Free energy of the three-colouring problem on the square lattice with second neighbours

The infinite square lattice with second neighbours has a site at each integer (x,y). Sites that differ by (1,0) or (0,1) share a bond of type 1, and those that differ by (1,−1) or (1,1) share a bond of type 2. Each site has one of the colours a, b, c, and δᵢⱼ is 1 for equal colours and 0 otherwise. The Boltzmann weight has a factor (1 − δᵢⱼ) for each bond of type 1 and (3/4)^δᵢⱼ for each bond of type 2. Bound κ = lim Z^(1/N), where Z sums these weights on a rectangle of N sites with free boundaries. The free energy per site is −kT ln κ.

Bounds are rounded outwards (lower ones down, upper ones up), and the gaps between them come from the printed numbers.

Let λₙ and μₙ be the growth factors of Z per row on an open strip and on a cylinder, with rows of n sites. Building Z column by column instead uses a matrix S that is symmetric, because the weights are mirror symmetric. Rayleigh's principle for S, with half of a strip as trial vector, gives κ^(n−m) ≥ λₙ/λₘ for odd m < n, and tr Sⁿ gives κⁿ ≤ μₙ for even n (Calkin–Wilf).

Each growth factor is the top eigenvalue of a transfer matrix T. Rows equivalent under spatial symmetry or any permutation of the states form one class. Entry (i, j) sums the weights of all rows of class j that can follow one of class i. Rows that are forbidden, or that nothing can follow, are left out.

Strip of 1, on a alone: λ₁ = 2.
Strip of 2, on ab alone: λ₂ = 33/16.
Cylinder of 2, joined both ways round, on ab alone: μ₂ = 369/256.
Strip of 3, on aba, abc: 256T = [369 216; 216 288], so λ₃ = (657 + 27√265)/512 ≈ 2.1417.
Cylinder of 3, on abc alone: μ₃ = 27/32.
Strip of 4, on abab, abac, abca: 4096T = [4185 4536 1296; 2268 5724 1296; 1296 2592 3456] maps (11, 10, 7) to (100467, 91260, 64368), so 91260/10 ≤ 4096λ₄ ≤ 64368/7. Numerically, λ₄ ≈ 2.2309.
Cylinder of 4, on abab, abac: 65536T = [48033 46656; 23328 64800] has the characteristic factor x² − 112833x + 2024147232, so μ₄ ≈ 1.3802.
Strip of 5, on ababa, ababc, abaca, abacb, abcab, abcba: 65536T = [48033 48600 23328 31104 0 23328; 24300 53136 24300 23328 15552 15552; 23328 48600 41472 31104 0 23328; 15552 23328 15552 53136 15552 15552; 0 31104 0 31104 41472 0; 23328 31104 23328 31104 0 41472] maps (44, 37, 42, 31, 19, 37) to (6718788, 5649912, 6393816, 4718736, 2903040, 5655744), so 4718736/31 ≤ 65536λ₅ ≤ 5655744/37. Numerically, λ₅ ≈ 2.3278.

Each eigenvalue lies between a Rayleigh quotient and the largest ratio (Tv)ᵢ/vᵢ of a positive vector (Collatz–Wielandt), and what follows uses those enclosures unrounded, or the exact values. The table takes the best m, and gives the least gap so far in ln κ over the estimated entropy, Δ ≈ 0.43 per site.
n | m | κ ≥ | κ ≤ | gap/Δ | time
2 | 1 | 1.0312 | 1.2006 | 35% | <0.01 s
3 | 1 | 1.0348 | – | 35% | <0.01 s
4 | 3 | 1.0416 | 1.0839 | 9.3% | <0.01 s
5 | 3 | 1.0425 | – | 9.1% | <0.01 s
6 | 5 | 1.0444 | 1.0630 | 4.1% | <0.01 s
7 | 5 | 1.0448 | – | 4.0% | <0.01 s
8 | 7 | 1.0456 | 1.0560 | 2.3% | 0.05 s
9 | 7 | 1.0457 | – | 2.3% | 0.04 s
10 | 9 | 1.0461 | 1.0529 | 1.5% | 0.9 s
11 | 9 | 1.0462 | – | 1.5% | 0.7 s
12 | 11 | 1.0465 | 1.0512 | 1.0% | 11 s

Parity matters here: μ₃^(1/3) = 0.945 is below κ.

Altogether 0.0454 ≤ ln κ ≤ 0.0500. With all weights raised to the powers 1 ∓ 0.2, μ₁₂ gives κ ≤ 1.1334 and κ ≤ 0.9758. As ln κ is convex in that power, chords to κ ≥ 1.0465 bound its slope, the mean log weight per site: −0.399 ≤ ⟨ln w⟩ ≤ −0.349. So the entropy has 0.394 ≤ ln κ − ⟨ln w⟩ ≤ 0.449.